Shooting with a truncated series for a quartic-plus-sextic potential in three dimensions

(a) A particle in three dimensions has H = −∇² + V with V = r⁶/10 + r⁴ (ħ²/2m = 1). E₀ is its lowest energy with angular momentum ℓ = 2. Enclose E₀ with a few terms of a Taylor series.
(b) As in (a), with V = r⁶/5 + r⁴.
(c) As in (a), with V = r⁶/2 + r⁴.

(a) Writing ψ = r²Yf(r), with Y a spherical harmonic, makes f a radial function in 7 dimensions, with ∇²f = f″ + 6f′/r and weight r⁶.

Solve (H − E)Pφ = 0 by a series P = Σcₙrⁿ with c₀ = 1, and cut it off, leaving (H − E)Pφ = Rφ. If P > 0 and R ≥ 0, Barta's inequality gives E₀ ≥ E. If R ≤ 0 up to a first zero of P, then Pφ cut off there is a trial state, and E₀ ≤ E.

With E = 10 and φ = e^(−5r²/4), n(n + 5)cₙ = (5n − 5/2)cₙ₋₂ − (25/4)cₙ₋₄ + cₙ₋₆ + (1/10)cₙ₋₈. So c₂ = (15/2)/14 = 15/28 and c₄ = (75/8 − 25/4)/36 = 25/288. Stopping there,
  P = 25r⁴/288 + 15r²/28 + 1 > 0
  R = 5r¹⁰/576 + 283r⁸/2016 + 3757r⁶/40320 + 157r⁴/4032 ≥ 0
so E₀ ≥ 10.

With E = 13 and φ = e^(−r²), n(n + 5)cₙ = (4n − 7)cₙ₋₂ − 4cₙ₋₄ + cₙ₋₆ + (1/10)cₙ₋₈. So c₂ = 1/14 and c₄ = (9/14 − 4)/36 = −47/504. Stopping there,
  P(2) = 1 + 2/7 − 94/63 < 0
  −R = 47r¹⁰/5040 + 31r⁸/360 − 49r⁶/90 + 439r⁴/504 = r⁴(r² − 2)²(47r²/5040 + 311/2520) + r⁴(317/840 − 37r²/420) ≥ 0 up to r = 2
so E₀ ≤ 13.

So 10.0 ≤ E₀ ≤ 13.0, a gap of 26% of the height above the bottom of the well. Numerically (uncertified) E₀ ≈ 11.61. On the same scale the lower bound misses it by 14%, and the upper by 12%.

(b) With E = 11 and φ = e^(−3r²/2), n(n + 5)cₙ = (6n − 2)cₙ₋₂ − 9cₙ₋₄ + cₙ₋₆ + (1/5)cₙ₋₈. So c₂ = 10/14 = 5/7 and c₄ = (110/7 − 9)/36 = 47/252. Stopping there,
  P = 47r⁴/252 + 5r²/7 + 1 > 0
  R = 47r¹⁰/1260 + 83r⁸/252 − 107r⁶/140 + 115r⁴/126 = r⁴(r² − 3/2)²(47r²/1260 + 230/567) + 101r⁸/2835 + 1115r⁶/3024 ≥ 0
so E₀ ≥ 11.

With E = 13 and φ = e^(−r²), n(n + 5)cₙ = (4n − 7)cₙ₋₂ − 4cₙ₋₄ + cₙ₋₆ + (1/5)cₙ₋₈. So c₂ = 1/14 and c₄ = (9/14 − 4)/36 = −47/504. Stopping there,
  P(2) = 1 + 2/7 − 94/63 < 0
  −R = 47r¹⁰/2520 + 199r⁸/2520 − 29r⁶/45 + 439r⁴/504 = (47/2520)r⁶(r² − 2)² + (43/280)r⁴(r² − 302/129)² + 3181r⁴/108360 ≥ 0 up to r = 2
so E₀ ≤ 13.

So 11.00 ≤ E₀ ≤ 13.00, a gap of 16% of the height above the bottom of the well. Numerically (uncertified) E₀ ≈ 12.216. On the same scale the lower bound misses it by 10%, and the upper by 6.4%.

(c) With E = 12 and φ = e^(−7r²/4), n(n + 5)cₙ = (7n − 3/2)cₙ₋₂ − (49/4)cₙ₋₄ + cₙ₋₆ + (1/2)cₙ₋₈. So c₂ = (25/2)/14 = 25/28 and c₄ = (1325/56 − 49/4)/36 = 71/224. Stopping there,
  P = 71r⁴/224 + 25r²/28 + 1 > 0
  R = 71r¹⁰/448 + 171r⁸/224 − 2231r⁶/896 + 1299r⁴/448 = r⁴(r² − 3/2)²(71r²/448 + 555/448) + 1559r⁶/1792 + 201r⁴/1792 ≥ 0
so E₀ ≥ 12.

With E = 14 and φ = e^(−3r²/2), n(n + 5)cₙ = (6n − 5)cₙ₋₂ − 9cₙ₋₄ + cₙ₋₆ + (1/2)cₙ₋₈. So c₂ = 7/14 = 1/2, c₄ = (19/2 − 9)/36 = 1/72 and c₆ = (31/72 − 9/2 + 1)/66 = −221/4752. Stopping there,
  P(3) = 1 + 9/2 + 9/8 − 5967/176 < 0
  −R = 221r¹²/9504 + 47r¹⁰/1188 − 1081r⁸/1584 + 5345r⁶/4752 = (221/9504)r⁸(r² − 3)² + (851/4752)r⁶(r² − 5/2)² + 35r⁸/9504 + 35r⁶/6336 ≥ 0 up to r = 3
so E₀ ≤ 14.

So 12.00 ≤ E₀ ≤ 14.00, a gap of 15% of the height above the bottom of the well. Numerically (uncertified) E₀ ≈ 13.555. On the same scale the lower bound misses it by 11%, and the upper by 3.3%.